Effective mass along ∇x from the ground state's density, in a face-centred cubic lattice with space group Fm3̄m

In the infinite continuum, H = −∇² + (∇²√ρ)/√ρ has ground state √ρ, where

ρ = 1 − 0.8 C₁
C₁ = cos x cos y cos z

For small k along ∇x the lowest band is φ|k|². Bound φ = m/m*, which is also a mean-field condensate's superfluid fraction at this density.

Bounds are rounded outwards (lower ones down, upper ones up). Percentages come from the printed numbers.

For periodic u, the state √ρ exp(iκ(x + u)) has energy κ²J, where J = ⟨ρ|∇(x + u)|²⟩ is a mean over the cell. The best u is exact to order κ², so φ = min J. Term by term, 0.2 ≤ ρ ≤ 1.8, so φ ≥ 0.2. By Cauchy–Schwarz, any conserved current also gives a lower bound. A uniform one gives φ ≥ 1/⟨1/ρ⟩ ≥ 0.89, and straight streamlines (Leggett) the mean of each line's harmonic mean, φ ≥ 0.90. At fixed x, ρ averages to 1, so no u(x) improves on φ ≤ 1.

Any u has a residual r = ∇·ρ∇(x + u), and correcting it would lower J by exactly ⟨r (−∇·ρ∇)⁻¹ r⟩. Replacing ρ there by its extremes puts the minimum between J − R/0.2 and J − R/1.8, where R = ⟨r (−∇²)⁻¹ r⟩. These four waves are needed, with −∇²f = tf:

wave | t | mean square
f₁ = sin x cos y cos z | 3 | 1/8
f₂ = sin 2x | 4 | 1/2
f₃ = sin 2x cos 2y + sin 2x cos 2z | 8 | 1/2
f₄ = sin 2x cos 2y cos 2z | 12 | 1/8

∇x·∇C₁ = −f₁. So u = 0 has r = 0.8 f₁ and R = 0.8²×(1/8)/3 ≈ 0.02667, giving 0.866 ≤ φ ≤ 0.986, which gains nothing from below. Next vary u in f₁.

−∇·(C₁∇f₁) = (1/4) f₂ + (1/2) f₃ + (3/4) f₄

With coefficient c₁, J = 1 − 0.2 c₁ + 0.375 c₁². Near its minimum, u = 0.27 f₁ has J ≈ 0.97334 and
r = −0.01 f₁ + 0.054 f₂ + 0.108 f₃ + 0.162 f₄.
Then R ≈ 0.001371 (53.2% from f₃, 26.6% from f₂, 19.9% from f₄ and the rest from f₁), so 0.9664 ≤ φ ≤ 0.9726. The best u has the symmetry of ∇x·∇ρ, and all such waves up to a cutoff give:

symmetrized waves in u | J ≤ | φ ≥ | φ ≤ | width/(1 − φ) | time
1 with t ≤ 3 | 0.9734 | 0.9666 | 0.9726 | 21% | 0.8 ms
3 with t ≤ 8 | 0.9723 | 0.9703 | 0.9721 | 6.4% | 0.6 ms
7 with t ≤ 16 | 0.97179 | 0.97148 | 0.97176 | 0.99% | 0.6 ms
16 with t ≤ 27 | 0.971704 | 0.971680 | 0.971702 | 0.078% | 3 ms
36 with t ≤ 52 | 0.9716963 | 0.9716947 | 0.9716961 | 0.0049% | 1 ms
83 with t ≤ 99 | 0.97169570 | 0.97169566 | 0.97169570 | 0.00014% | 7 ms

So 1.02912876 ≤ m*/m ≤ 1.02912882. Second order in ρ − 1 gives 1 − 0.02667, which is provably too high, by about 5.8% of 1 − φ.

Changing the modulation gives:

ρ | second order | certified φ
1 − 0.4 C₁ | 0.9933 | [0.9932, 0.9933]